O(2) quantum rotors on the four-dimensional hypercubic lattice

Each site of the infinite four-dimensional hypercubic lattice has a unit vector n with 2 components, whose squared angular momentum L² has levels l². A site has 8 neighbours.
H = ½ Σ L_i² − ½ Σ_⟨ij⟩ n_i·n_j.
Bound the ground-state energy per site, e.

Bounds are rounded outwards (lower ones down, upper ones up). Gaps come from the printed bounds.

Write the coupling as −2n·γn, where the matrix γ has 1/8 on bonds. Then −1 ≤ γ ≤ 1, and dropping L² gives e ≥ −2. Next give each bond the share |γ_ij| of its ends' kinetic energy. Its ground state is rotation invariant, and there it is |γ_ij| times the pendulum L² − 4 cos θ, with cos θ = n_i·n_j, which is tridiagonal on the zonal harmonics C_l, since cos θ C_l = ½(C_(l+1) + C_|l−1|). Its off-diagonal entries are negative, so putting any positive numbers in place of the C_l bounds it by the least ratio of a row's value to its C_l. Successive ratios C_l/C_(l−1) = 0.663, 0.318, 0.176, 0.121, 1, 1, … give at least −2.653. The shares add up to ½ per site, so e ≥ −1.327.

Completing a square gives L_i² ≥ div F_i − F_i² for any tangent field F_i. For a matrix B = b(γ), let F_i be the part of (Bn)_i tangent to the sphere, and s = n_i·(Bn)_i. Then L_i² ≥ B_ii − s + s² − (Bn)_i², and s² − s ≥ −1/4. What is left of H is a quadratic form in unit vectors, which its extreme eigenvalue bounds, so
e ≥ ½ tr b − 1/8 − ½ max(b² + 4γ),
with the trace taken per site and the maximum over −1 ≤ γ ≤ 1. Closed walks give tr γ² = 8/8² = 1/8, tr γ⁴ = 168/8⁴ and tr γ⁶ = 5120/8⁶, while tr γ = tr γ³ = tr γ⁵ = 0.
b = 1.55 − 1.29γ has tr b = 1.55 and b² + 4γ = 2.4025 + 0.001γ + 1.6641γ² ≤ 4.068, so e ≥ −1.384.
b = 1.99 − 1.15γ − 0.78γ² has tr b = 1.8925 and b² + 4γ = 3.9601 − 0.577γ − 1.7819γ² + 1.794γ³ + 0.6084γ⁴ ≤ 4.004, so e ≥ −1.181.
b = 2 − 0.999γ − 0.567γ² − 0.396γ³ has tr b ≈ 1.92913 and b² + 4γ = 4 + 0.004γ − 1.269999γ² − 0.451134γ³ + 1.112697γ⁴ + 0.449064γ⁵ + 0.156816γ⁶ ≤ 4.0015, so e ≥ −1.162.
The spherical model's b = √(4 − 4γ) has tr b ≥ 1.9638 by Gauss quadrature, so e ≥ −1.144, which is the spin-wave energy less 1/8.

From above, independent rotors with |ψ|² = exp(κ cos θ) have ⟨cos θ⟩ = m(κ) = I₁(κ)/I₀(κ) and energy (1/8)κm − 2m². At κ = 4.1, m = 0.8673 and e ≤ −1.059. If |ψ|² is the distribution of the directions of correlated Gaussian vectors, the bound is only −0.646.

The table collects the lower bounds, by the degree of b. Gaps to −1.059 are relative to the best trial state's zero-point energy, −1.059 + 2 = 0.941.
method | e ≥ | gap | seconds
single bonds | −1.327 | 28% | –
degree 1 | −1.384 | 35% | 0.006
degree 2 | −1.181 | 13% | 0.01
degree 3 | −1.162 | 11% | 0.009
degree 5 | −1.147 | 9.4% | 0.02
degree 8 | −1.144 | 9.0% | 0.07
square root | −1.144 | 9.0% | 0.1
So −1.144 ≤ e ≤ −1.059. Second-order perturbation theory gives −(4 × 1/4)/2 ≈ −0.500, above a trial state. Spin waves give −2 + 1/2 × 1.964 ≈ −1.02, above a trial state.
The structure factor S(k) averages to n² = 1 over the zone. For k ≠ 0, reflection positivity caps each component's susceptibility at 1/ε, with ε = 4(1 − γ(k)), and its double commutator with H is 1/2. So S(k) ≤ ½√(2/ε), whose average is at most ½√2 × 0.535. The rest, at least 0.62, must sit at k = 0, which proves long-range order.

With N components, the coupling scaled as N(N − 1), and the better lower bound's gap relative to the size of the upper bound:
N | factor | e ≥ (bonds) | e ≥ (square root) | e ≤ | state | gap
3 | 3 | −3.811 | −3.099 | −2.921 | product | 6.1%
5 | 10 | −12.32 | −9.58 | −9.13 | product | 4.9%
9 | 36 | −43.48 | −32.87 | −31.58 | product | 4.1%
16 | 120 | −143.40 | −106.78 | −103.05 | product | 3.6%
32 | 496 | −589.20 | −434.20 | −420.84 | Gaussian | 3.2%